Bounds on the magnetization curve of the mixed-spin (1, 3/2) Heisenberg antiferromagnet on the rhombus-decorated CdSO₄ net, J = (1, 1)

Spins 1 (A and B sites) and 3/2 (C sites) sit on the infinite CdSO₄ net with every bond replaced by two paths of two bonds. Its 3D cell has ten sites (A1, A2, B1 to B4, C1 to C4), and B1(−1,0,0) is B1 shifted by (−1,0,0) cells. Each cell's 16 bonds form two symmetry classes:
class 1, J₁ = 1: A1–B1, A1–B1(−1,0,0), A1–B4, A1–B4(1,0,0), A2–B2, A2–B2(0,−1,0), A2–B3, A2–B3(0,−1,0) (making one-dimensional strands)
class 2, J₂ = 1: A1–C1, A1–C2, A1–C3, A1–C4(0,0,1), A2–C1, A2–C2, A2–C3(0,0,−1), A2–C4 (making one-dimensional strands)
H = Σ J Sᵢ·Sⱼ − h Σ Sᶻᵢ counts each bond once, with ħ = 1. Bound the ground-state energy per site e at every h ≥ 0, and the field h* at which all spins become polarized.

Decimal bounds and ranges are rounded outwards (lower ends down, upper ends up). Gaps come from the rounded bounds.

Let c₁, c₂ be the mean of ⟨S·S⟩ over each class, and m that of ⟨Sᶻ⟩, which by site letter is m = (1/5)m(A) + (2/5)m(B) + (2/5)m(C). Then e = (4/5)c₁ + (4/5)c₂ − hm. A piece with total spin T has Tᶻ ≤ T, so any rising line under its levels, plotted against T, is an operator inequality in Tᶻ. Averaged over the piece's symmetry copies, it holds for these means in any state. S₁, S₂, … are a piece's spins as listed, and a sum of spins shares its letter with its quantum number.

The bond A1–B1 has levels −2, −1, 1 at T = 0, 1, 2, so c₁ ≥ max[−2, m(A) + m(B) − 2, 2m(A) + 2m(B) − 3].
The bond A1–C1 has levels −5/2, −1, 3/2 at T = 1/2, 3/2, 5/2, so c₂ ≥ max[−5/2, (3/2)m(A) + (3/2)m(C) − 13/4, (5/2)m(A) + (5/2)m(C) − 19/4].
(a) On the eight-arm star {A1, B1, B4, B1(−1,0,0), B4(1,0,0), C1, C2, C3, C4(0,0,1)}, K = S₂+…+S₉ and T = S₁+K give S₁·K = (1/2)T(T+1) − (1/2)K(K+1) − 1. Its lowest level for each T is −2, −3, −4, −5, −6, −7, −8, −9, −10, −11, −1, 10 at T = 0, 1, 2, 3, 4, 5, 6, 7, 8, 9, 10, 11, and Tᶻ averages to m(A) + 4m(B) + 4m(C). So
  4c₁ + 4c₂ ≥ max[−11, 10m(A) + 40m(B) + 40m(C) − 101, 11m(A) + 44m(B) + 44m(C) − 111].
(b) On the three-arm star {A1, B1, C1, C2}, K = S₂+S₃+S₄ and T = S₁+K give S₁·K = (1/2)T(T+1) − (1/2)K(K+1) − 1. Its lowest level for each T is −2, −3, −4, −5, −1, 4 at T = 0, 1, 2, 3, 4, 5, and Tᶻ averages to m(A) + m(B) + 2m(C). So
  c₁ + 2c₂ ≥ max[−5, 4m(A) + 4m(B) + 8m(C) − 17, 5m(A) + 5m(B) + 10m(C) − 21].
(c) On the four-arm star {A1, B1, B4, B1(−1,0,0), C1}, K = S₂+S₃+S₄+S₅ and T = S₁+K give S₁·K = (1/2)T(T+1) − (1/2)K(K+1) − 1. Its lowest level for each T is −5/2, −7/2, −9/2, −11/2, −1, 9/2 at T = 1/2, 3/2, 5/2, 7/2, 9/2, 11/2, and Tᶻ averages to m(A) + 3m(B) + m(C). So
  3c₁ + c₂ ≥ max[−11/2, (9/2)m(A) + (27/2)m(B) + (9/2)m(C) − 85/4, (11/2)m(A) + (33/2)m(B) + (11/2)m(C) − 103/4].

Minimizing e under these, with c₁ ≤ 1, c₂ ≤ 3/2, |m(A)| ≤ 1, |m(B)| ≤ 1 and |m(C)| ≤ 3/2, gives a broken line:
h | optimal c₁, c₂ | optimal m(A), m(B), m(C) | e ≥
0 to 10 | −47/38, −115/76 | −43/57, 107/114, 3/2 | −11/5 − (47/57)h
10 to 630/59 | −8/19, −11/38 | 7/114, 107/114, 3/2 | −54/95 − (563/570)h
630/59 to 35/3 | −1/5, −2/5 | 1/10, 49/50, 73/50 | −12/25 − (249/250)h
35/3 to 710/59 | −4/13, −1/13 | 21/130, 123/130, 3/2 | −4/13 − (657/650)h
710/59 to 781/64 | −17/71, −3/284 | 14/71, 135/142, 3/2 | −1/5 − (362/355)h
above 781/64 | 1, 3/2 | 1, 1, 3/2 | 2 − (6/5)h
As e is concave in h, and its slope is at least −6/5, only the corners need proof, each by a positive combination of the inequalities. For example:
  h = 0: e = (4/5)(c₁ + c₂) ≥ −11/5
  h = 35/3: e = (1/15)(2c₁ + 2c₂ − 5m(A) − 20m(B) − 20m(C)) + (4/15)(c₁ + 2c₂ − 5m(A) − 5m(B) − 10m(C)) + (1/30)(6c₁ + 2c₂ − 9m(A) − 27m(B) − 9m(C)) + (1/30)(6c₁ + 2c₂ − 11m(A) − 33m(B) − 11m(C)) ≥ −101/30 − 28/5 − 17/12 − 103/60 = −121/10
  h = 781/64: e = (11/80)(−m(C)) + (9/320)(4c₁ + 4c₂ − 11m(A) − 44m(B) − 44m(C)) + (11/40)(c₁ + 2c₂ − 5m(A) − 5m(B) − 10m(C)) + (11/160)(6c₁ + 2c₂ − 11m(A) − 33m(B) − 11m(C)) ≥ −33/160 − 999/320 − 231/40 − 1133/320 = −2023/160

Trial states give upper bounds. In the cone state the spins have azimuth 0° at A1, 0° at A2, 180° at B1, 180° at B2, 180° at B3, 180° at B4, 180° at C1, 180° at C2, 180° at C3, 180° at C4 in every cell, and one polar angle θ. So e ≤ −2 sin²θ + 2 cos²θ − (6/5)h cos θ, which is least at cos θ = (3/20)h, up to 1.
State 1 has A1 and A2 down and the rest up: c₁ = −1, c₂ = −3/2 and m = 4/5, so e ≤ −2 − (4/5)h.
State 2 has all spins up: c₁ = 1, c₂ = 3/2 and m = 6/5, so e ≤ 2 − (6/5)h.

The pieces are added one at a time below. Gaps are relative to 2.000, the size of the trial energy at h = 0. The last column is what the inequalities allow once e is at most the trial energy, before that is rounded.
h | e ≥ from bonds | with (a) | with (b) | with (c) | e ≤ | gap | m over its saturated value
0 | −3.600 | −2.200 | −2.200 | −2.200 | −2.000 (state 1) | 10% | ≤ 0.71
2 | −5.200 | −3.965 | −3.900 | −3.850 | −3.600 (state 1) | 13% | 0.58 to 0.72
4 | −6.800 | −5.730 | −5.600 | −5.499 | −5.200 (state 1) | 15% | 0.62 to 0.73
6 | −8.400 | −7.495 | −7.300 | −7.148 | −6.800 (state 1) | 17% | 0.63 to 0.76
8 | −10.000 | −9.259 | −9.000 | −8.797 | −8.400 (state 1) | 20% | 0.64 to 0.85
10 | −11.600 | −11.024 | −10.700 | −10.446 | −10.000 (state 2) | 22% | 0.65 to 1.00
12 | −13.600 | −12.880 | −12.629 | −12.437 | −12.400 (state 2) | 1.9% | 0.81 to 1.00

Above h = 781/64 the lower bound equals the polarized state's energy, so h* ≤ 781/64. The cone is lower than that state up to h = 20/3. Small tilts εu, with u = 5, 5, −1, −1, −1, −1, −1, −1, −1, −1 on A1, A2, B1, B2, B3, B4, C1, C2, C3, C4, do better. As Σ(uᵢ − uⱼ)² is 288 and 288 by class, they change a cell's energy by ε²/2 times hΣSᵢuᵢ² − ΣJSᵢSⱼ(uᵢ − uⱼ)² = 60h − 720, which is negative for h < 12. So 12.000 ≤ h* ≤ 12.204.